Frustrating spins 1 on a 6-site fragment of the face-centred cubic lattice

All 6 sites have spin s = 1. H = Σ J Sᵢ·Sⱼ over 9 bonds:
J = 1 on 1–4, 2–4, 2–6, 3–4, 3–6, 4–5
J = x on 1–2, 1–3, 4–6
As x rises from 0, bound the first point x* at which the ground state's total spin changes.

Bounds are rounded outwards (lower ones down, upper ones up), and the intercepts and slopes of the states' lines are rounded up. Percentages come from the printed bounds.

Write H = A + xB. For x ≤ 0, Lieb–Mattis applies to the sublattices {1,2,3,5} and {4,6}, of spins 4×1 = 4 and 2×1 = 2, so S = 2. Let E be the lowest energy with S = 2, and F that of the other 6 sectors. Certified diagonalization (<0.1 s) gives, at x = 0:
S | multiplets | energy ≥ | slope ⟨B⟩ ≤
0 | 15 | −6.001 | 1.001
1 | 36 | −6.871 | 1.826
2 | 40 | −7.818 | 2.681
3 | 29 | −6.096 | 2.316
4 | 15 | −3.391 | 2.080
5 | 5 | 0.763 | 2.571
The one sector left out has energy ≥ 5.999.

Split B into solvable pieces, with S(…) summing spins:
  S₁·S(2,3) ≥ −1×(2 + 1) = −3
  S₄·S₆ ≥ −1×(1 + 1) = −2
So B ≥ −3 − 2 = −5. By Weyl, F ≥ −6.871 − 5x while E's state at x = 0 gives E ≤ −7.817 + 2.681x, so x* ≥ 0.946/7.681 ≥ 0.123.

E and F are concave, so they lie above their chords and below their states' lines ⟨A⟩ + x⟨B⟩. The spin holds while one of E's lines is under F's chords, and has changed once one of F's lines is under E's chords. A coarse scan first finds the spin changed at x = 0.5, so start there.
x = 0.5: E ≥ −6.708 with line −7.345 + 1.277x, and F ≥ −7.017 (S = 1) with line −6.454 − 1.123x.
  −7.817 + 2.681x minus F's chord is −0.946 at 0 and 0.5405 at 0.5, so x* ≥ 0.5×0.946/1.4865 ≥ 0.318.
  −6.454 − 1.123x minus E's chord is 1.364 at 0 and −0.3075 at 0.5, so x* ≤ 0.5×1.364/1.6715 ≤ 0.409.
x = 0.35: E ≥ −6.963 with line −7.678 + 2.045x, and F ≥ −6.877 (S = 1) with line −6.612 − 0.754x.
  [0, 0.35] is safe: at worst, at 0.35, −6.962 < −6.877.
  −7.678 + 2.045x minus F's chord is −0.08525 at 0.35 and 0.3615 at 0.5, so x* ≥ 0.35 + 0.15×0.08525/0.44675 ≥ 0.3786.
  −6.612 − 0.754x minus E's chord is 0.0871 at 0.35 and −0.281 at 0.5, so x* ≤ 0.35 + 0.15×0.0871/0.3681 ≤ 0.3855.
x = 0.39: E ≥ −6.8837 with line −7.6187 + 1.8848x, and F ≥ −6.9086 (S = 1) with line −6.5789 − 0.8452x.
  −7.6187 + 1.8848x minus F's chord is −0.08202 at 0.35 and 0.024972 at 0.39, so x* ≥ 0.35 + 0.04×0.08202/0.106992 ≥ 0.3806.
  −6.5789 − 0.8452x minus E's chord is 0.08828 at 0.35 and −0.024828 at 0.39, so x* ≤ 0.35 + 0.04×0.08828/0.113108 ≤ 0.3813.

So 0.3806 ≤ x* ≤ 0.3813. The width is 0.18% of the lower end, and Weyl's bound reached 32% of that end. To first order in x, S = 0 would cross at (−6.001 + 7.818)/(2.681 − 1.001) ≈ 1.08. Classical spins start to cant near 0.310. Further diagonalization finds a ground state with S = 1 at x = 0.382 and 0.5; S = 0 or 1 (tied to rounding) at x = 1; S = 0 at x = 1.5, 2, 3, 5 and 10.